Replacing the long-range repulsion in squaric acid by a short-range lower bound

The molecule is C₄H₂O₄, with the SMILES O=C1C(O)=C(O)C1=O. Its eight heavy atoms, numbered in that order, have one π orbital each, and the eight bonds are 1–2–3–4, 5–6, 7–8, 2–7, 3–5 and 5–7. The Hamiltonian is H = −t Σ hᵢⱼ + Σ εᵢnᵢ + U Σ nᵢ↑nᵢ↓ + Σ Vᵢⱼ(nᵢ − zᵢ)(nⱼ − zⱼ), where hᵢⱼ = Σσ (c†ᵢσ cⱼσ + h.c.) hops along a bond. Here t = 2.4 eV and U = 11.26 eV. The site energy εᵢ is −4 eV on oxygens 1 and 8, −12 eV on oxygens 4 and 6, and 0 elsewhere. The core charge zᵢ is 2 on atoms 4 and 6, and 1 elsewhere. The geometry is idealized as flat, with bonds of 1.4 Å, regular rings and radial bonds from the rings. The last sum has each pair of atoms once. At r Å apart, Vᵢⱼ is Ohno's form U/√(1 + (Ur/14.4)²) rounded to 0.01 eV, which at the shortest distances gives 7.59 eV at 1.40 Å, 6.11 eV at 1.98 Å and 4.99 eV at 2.59 Å.

E₀ is the lowest energy of this finite Pariser–Parr–Pople model with 10 π electrons. How much of the repulsion can a short-range model keep, while staying below it as an operator?

Bounds are rounded outwards (lower ones down, upper ones up), and the uniform repulsion W is rounded down. Errors come from the printed numbers.

Up to one-body terms the repulsion is ½Σᵢⱼ Vᵢⱼnᵢnⱼ, with Vᵢᵢ = U. Its rows for inequivalent atoms are:
atom 1: 11.26, 7.59, 4.99, 3.98, 3.98, 2.91, 4.99, 3.98
atom 2: 7.59, 11.26, 7.59, 4.99, 6.11, 3.98, 7.59, 4.99
atom 3: 4.99, 7.59, 11.26, 7.59, 7.59, 4.99, 6.11, 3.98
atom 4: 3.98, 4.99, 7.59, 11.26, 4.99, 3.98, 3.98, 2.91

Put xᵢ = nᵢ − ρᵢ, with ρ = (1.42, 0.73, 1.01, 1.84, 1.01, 1.84, 0.73, 1.42) rounded from the symmetry-averaged density of H's numerical ground state, so that Σxᵢ = 0; all eigenvalues below are on such neutral vectors. If V − W is positive semidefinite on them, dropping ½x·(V − W)x can only lower the energy. This is Onsager's argument, and it leaves the repulsion W and a one-body potential. The simpler model's ground state, tried in the full H, also gives an upper bound. A uniform on-site W can be as large as V's least eigenvalue, 1.637 eV, whose charge pattern is (0.16, −0.47, 0.47, −0.16, −0.47, 0.16, 0.47, −0.16). With W = 1.63 eV, the dropped term's mean in H's numerical ground state is spread over V's eigenvectors as follows.

eigenvalue v | ⟨x²⟩ along it | ½(v − 1.63)⟨x²⟩
1.637 | 0.6855 | 0.002
2.801 (2 modes together) | 1.0188 | 0.597
5.790 | 0.3790 | 0.788
6.763 | 0.1524 | 0.391
10.699 (2 modes together) | 0.2840 | 1.288

A small semidefinite program then chooses, for each of three ranges, a W that is positive semidefinite on neutral vectors and makes that mean nearly least, and V − W ⪰ 0 is checked exactly after rounding. The table has one entry of each symmetry class where some W isn't 0.

atom or pair | V | W on-site | W up to one bond | W up to two bonds
1 | 11.26 | 4.75 | 5.71 | 6.27
2 | 11.26 | 0.50 | 3.52 | 5.48
3 | 11.26 | 1.53 | 3.59 | 6.93
4 | 11.26 | 3.03 | 6.18 | 6.12
1–2 | 7.59 | 0 | 1.42 | 2.28
2–3 | 7.59 | 0 | 0.73 | 2.75
2–7 | 7.59 | 0 | 0.87 | 2.21
3–4 | 7.59 | 0 | 1.94 | 3.28
3–5 | 7.59 | 0 | 0.59 | 3.30
1–3 | 4.99 | 0 | 0 | 0.82
1–7 | 4.99 | 0 | 0 | 0.30
2–4 | 4.99 | 0 | 0 | 0.34
2–5 | 6.11 | 0 | 0 | 1.38
3–6 | 4.99 | 0 | 0 | 0.88

Each interacting model's energy is certified by Cholesky factorization in every spin sector, in about 2.0 s. The best determinant found gives −48.425 eV, which is 0.763 eV above the last row's upper bound. Errors are measured from that bound, as shares of this correlation energy.

W | largest eigenvalue of V − W | dropped term's mean in H's state | Σ⟨nᵢ↑nᵢ↓⟩ in the simpler model | E₀ ≥ | E₀ ≤ | lower bound's error
none (Hartree) | 10.70 | 5.120 | 3.29 | −55.531 | −46.924 | 831%
uniform on-site | 9.07 | 3.066 | 3.25 | −52.841 | −48.266 | 479%
on-site | 8.01 | 2.382 | 3.25 | −52.024 | −48.521 | 372%
up to one bond | 4.03 | 0.997 | 3.23 | −50.275 | −49.084 | 142%
up to two bonds | 2.58 | 0.340 | 3.20 | −49.556 | −49.158 | 48%
all of V | 0.00 | 0.000 | 3.21 | −49.189 | −49.188 | –

Cutting V off in the fluctuations x, while keeping the one-body potential, isn't safe. Taking U alone or U and the bonds' Vᵢⱼ as W leaves least eigenvalues of −9.62 and −8.80 eV in V − W, and gives energies of about −42.013 and −53.765 eV, the first of which is above E₀.